Three lower bounds compared for a quadratic-plus-quartic potential in three dimensions

(a) A particle in three dimensions has H = −∇² + V with V = r⁴ + r²/4 (ħ²/2m = 1). E₀ is its lowest energy with angular momentum ℓ = 1. Bound E₀ by a solvable potential, by a factorization and by Temple's inequality.
(b) As in (a), with V = r⁴ + 2r².

Bounds are rounded outwards (lower ones down, upper ones up), and energy variances are rounded up. Gaps, percentages and ratios of misses come from the rounded numbers as printed.

(a) Writing ψ = rYf(r), with Y a spherical harmonic, makes f a radial function in 5 dimensions, with ∇²f = f″ + 4f′/r and weight r⁴.

The harmonic potential V₀ = 25r²/9 has levels eₙ = (5/3)(4n + 5). Since
  V − V₀ + 13/8 = r⁴ − 91r²/36 + 13/8 = (r² − 91/72)² + 143/5184 ≥ 0
min–max gives E₀ ≥ 25/3 − 13/8 = 161/24.

For real W(r), integrating ‖f′ + Wf‖² by parts gives H = A†A + U, with A = d/dr + W and U = V + div W − W², where div W = W′ + 4W/r (it is enough to treat f that vanish near r = 0). As A†A ≥ 0, E₀ ≥ inf U, and a number lies under U if the difference can be written with no negative term. With W = br² + a, U = (1 − b²)r⁴ + (1/4 − 2ab)r² + 6br − a² + 4a/r, and inf U is largest near a = 0.832 and b = 0.989. For W = 29r²/30 + 13/15,
  div W = 29r/5 + 52/(15r) and W² = 841r⁴/900 + 377r²/225 + 169/225
  U = 59r⁴/900 − 1283r²/900 + 29r/5 − 169/225 + 52/(15r)
  r(U − 107/15) = 59r⁵/900 − 1283r³/900 + 29r²/5 − 1774r/225 + 52/15 = (r − 1)²[(r − 2)²(59r/900 + 59/150) + 37r/450 + 3691/3600] + (49/80)(r − 25/21)² ≥ 0
so E₀ ≥ 107/15 > 7.133.

Let E₁ be the next level in this sector. The harmonic potential V₀ = 4r² has levels eₙ = 2(4n + 5). Since
  V − V₀ + 225/64 = r⁴ − 15r²/4 + 225/64 = (r² − 15/8)² ≥ 0
min–max gives E₁ ≥ 18 − 225/64 = 927/64 > 43/3. If E₁ ≥ ρ, then (H − E₀)(H − ρ) ≥ 0, so a state of mean energy η < ρ and variance σ² gives Temple's bounds η − σ²/(ρ − η) ≤ E₀ ≤ η.

For f = (1 + r²/2)φ with φ = e^(−5r²/4), (H − 7)f = (r⁶/2 − 2r⁴ + 7r²/4 + 1/2)φ. Averaging over the normalized φ², ⟨rⁿ⁺²⟩/⟨rⁿ⟩ = (n + 5)/5, so ⟨r²⟩ = 1, ⟨r⁴⟩ = 7/5, ⟨r⁶⟩ = 63/25, ⟨r⁸⟩ = 693/125, ⟨r¹⁰⟩ = 9009/625 and ⟨r¹²⟩ = 27027/625. Then
  ‖f‖² = ⟨r⁴/4 + r² + 1⟩ = 7/20 + 1 + 1 = 47/20
  (f, (H − 7)f) = ⟨r⁸/4 − r⁶/2 − 9r⁴/8 + 2r² + 1/2⟩ = 693/500 − 63/50 − 63/40 + 2 + 1/2 = 1051/1000
  ‖(H − 7)f‖² = ⟨r¹²/4 − 2r¹⁰ + 23r⁸/4 − 13r⁶/2 + 17r⁴/16 + 7r²/4 + 1/4⟩ = 27027/2500 − 18018/625 + 15939/500 − 819/50 + 119/80 + 7/4 + 1/4 = 387/400
so η = 7 + (1051/1000)/(47/20) = 17501/2350 and σ² = (387/400)/(47/20) − (1051/2350)² < 0.212. Thus E₀ ≥ 17501/2350 − 0.212/(43/3 − 17501/2350) > 7.416.

So 7.416 ≤ E₀ ≤ 7.448, a gap of 0.43% of the height above the bottom of the well. Numerically (uncertified) E₀ ≈ 7.4377. On the same scale the lower bounds 6.708, 7.133 and 7.416 miss it by 9.8%, 4.1% and 0.29%, and the upper by 0.14%. Here Temple's inequality comes 0.3047/0.0217 ≈ 14 times closer than the factorization.

(b) The harmonic potential V₀ = 4r² has levels eₙ = 2(4n + 5). Since
  V − V₀ + 1 = r⁴ − 2r² + 1 = (r² − 1)² ≥ 0
min–max gives E₀ ≥ 10 − 1 = 9.

With W = kr² + br + a, U = (1 − k²)r⁴ − 2bkr³ + (−2ak − b² + 2)r² + (6k − 2ab)r + 5b − a² + 4a/r, and inf U is largest near a = 0.192, b = 1.34 and k = 0.607. For W = 29r²/50 + 69r/50 + 17/100,
  div W = 87r/25 + 69/10 + 17/(25r) and W² = 841r⁴/2500 + 2001r³/1250 + 2627r²/1250 + 1173r/2500 + 289/10000
  U = 1659r⁴/2500 − 2001r³/1250 − 127r²/1250 + 7527r/2500 + 68711/10000 + 17/(25r)
  r(U − 2377/250) = 1659r⁵/2500 − 2001r⁴/1250 − 127r³/1250 + 7527r²/2500 − 26369r/10000 + 17/25 = (r − 2/3)²[(r − 4/3)²(1659r/2500 + 67/1250) + (r − 597/500)² + 4873/750000] + 53r/270000 + 58/50625 ≥ 0
so E₀ ≥ 2377/250 = 9.508.

The harmonic potential V₀ = 25r²/4 has levels eₙ = (5/2)(4n + 5). Since
  V − V₀ + 289/64 = r⁴ − 17r²/4 + 289/64 = (r² − 17/8)² ≥ 0
min–max gives E₁ ≥ 45/2 − 289/64 = 1151/64 > 35/2.

For f = φ = e^(−7r²/6), (H − 35/3)f = (r⁴ − 31r²/9)φ. Averaging over the normalized φ², ⟨rⁿ⁺²⟩/⟨rⁿ⟩ = 3(n + 5)/14, so ⟨r²⟩ = 15/14, ⟨r⁴⟩ = 45/28, ⟨r⁶⟩ = 1215/392 and ⟨r⁸⟩ = 40095/5488. Then
  (f, (H − 35/3)f) = ⟨r⁴ − 31r²/9⟩ = 45/28 − 155/42 = −25/12
  ‖(H − 35/3)f‖² = ⟨r⁸ − 62r⁶/9 + 961r⁴/81⟩ = 40095/5488 − 4185/196 + 4805/252 = 248015/49392
so η = 35/3 − 25/12 = 115/12 and σ² = 248015/49392 − (25/12)² = 4205/6174. Thus E₀ ≥ 115/12 − (4205/6174)/(35/2 − 115/12) > 9.497.

So 9.508 ≤ E₀ ≤ 9.584, a gap of 0.80% of the height above the bottom of the well. Numerically (uncertified) E₀ ≈ 9.5448. On the same scale the lower bounds 9.000, 9.508 and 9.497 miss it by 5.7%, 0.39% and 0.50%, and the upper by 0.41%. Here the factorization comes 0.0478/0.0368 ≈ 1.3 times closer than Temple's inequality.